Stark shift of selenoformaldehyde at 150 kV/cm

Treat selenoformaldehyde (SMILES C=[Se]) as a rigid rotor with principal axes a, b and c, ignoring nuclear spin. Its calculated dipole (B3LYP/def2-TZVPPD) is 1.54 D along the a axis. With no angular momentum about the field, a state is a function of the field's direction n = (x, y, z) in the frame (a, b, c). In GHz, with its rounded rotational constants, a coupling of 0.5034 per D·kV/cm and L = −i n×∇ on the unit sphere,

H = 295.3 L_x² + 12.43 L_y² + 11.93 L_z² − 116x.

Bound its lowest eigenvalue E, and how well 150 kV/cm orients the dipole. All claims are about this model, not about experiment.

Bounds, including derived ones and any figure marked "at least", are rounded outwards (lower ones down, upper ones up). Gaps and percentages come from the printed bounds.

The field term alone gives E ≥ −116. To use the kinetic energy, take Barta's bound E ≥ min Hψ/ψ with ψ = exp(k·n). The linear part of this local energy is (24.36k_x − 116)x, when k_y = k_z = 0, and the rest is −295.3(n×k)_x² − 12.43(n×k)_y² − 11.93(n×k)_z². Cancelling the linear part, with k ≈ (4.76, 0, 0), proves E ≥ −282, worse than before. The better choice k = (1.9, 0, 0) has

Hψ/ψ ≈ −69.716x − 43.067y² − 44.872z².

Add 44.88(x² + y² + z² − 1), which is zero, and complete the squares:

44.88(x − 0.7767)² + 1.813y² + 0.0077z² − 71.954.

Done in exact fractions, this gives E ≥ −71.96.

From above, k = (2.2, 0, 0) has |⟨n⟩| = coth 2|k| − 1/(2|k|) = 0.773029, with |k| = 2.20000, and energy (0.773029/2.20000)(12.18·2.2² − 116·2.2). Hence E ≤ −68.95.

For a convergent ladder, keep the spherical harmonics up to J, and within the rest replace the field term by its minimum, −116. That lowers H and leaves only shell J + 1 coupled; higher shells lie above 11.93(J + 2)(J + 3) − 116. At J = 0 the coupled levels solve E = −116²/[3(−91.6 − E)], the rest of shell 1 lies at 191.2 and 191.7, and the bound is the least of all these.

J | lower | Ritz (upper) | gap/|E| | time
0 | −127 | 0 | 184% | 6 ms
1 | −94 | −55 | 56% | 8 ms
2 | −71.3 | −67.5 | 5.5% | 5 ms
3 | −69.21 | −69.05 | 0.23% | 5 ms
4 | −69.1494 | −69.1460 | 0.0049% | 8 ms
5 | −69.148505 | −69.148462 | 6.2×10⁻⁵% | 8 ms
6 | −69.148497 | −69.148496 | 1.4×10⁻⁶% | 10 ms

So the exponentials miss E by 4.1% from below and 0.29% from above, and the ladder passes them at J = 2 and J = 3. Second-order perturbation theory, −(116²/24.36)/3 = −184, is too low by at least 110. Harmonic libration about the field, with quanta 52.61 and 53.70, gives half their sum less 116, or −62.85, too high by at least 6.2.

E is concave in the field, and its slope against the relative field is −116⟨cos⟩, for the angle between dipole and field. At 148.5 and 151.5 kV/cm it is at least −68.2564 and −70.042, against at most −69.1484 midway. So (−68.2564 + 69.1484)/0.01 ≤ 116⟨cos⟩ ≤ (−69.1484 + 70.042)/0.01, and for selenoformaldehyde ⟨cos⟩ lies in [0.7689, 0.7704]. The next eigenvalue of this H, 24.36 above E without a field, lies in [22.74827, 22.74831] by the last row's matrices, which is 91.8967 to 91.8969 above it.

Gaps and ratios use the printed bounds unless stated. Intermediate decimals and uncertified values are each rounded from full precision, but the libration estimate uses the printed ones. The comparisons with E use the table's best bounds, which are tighter than the worked exponentials'.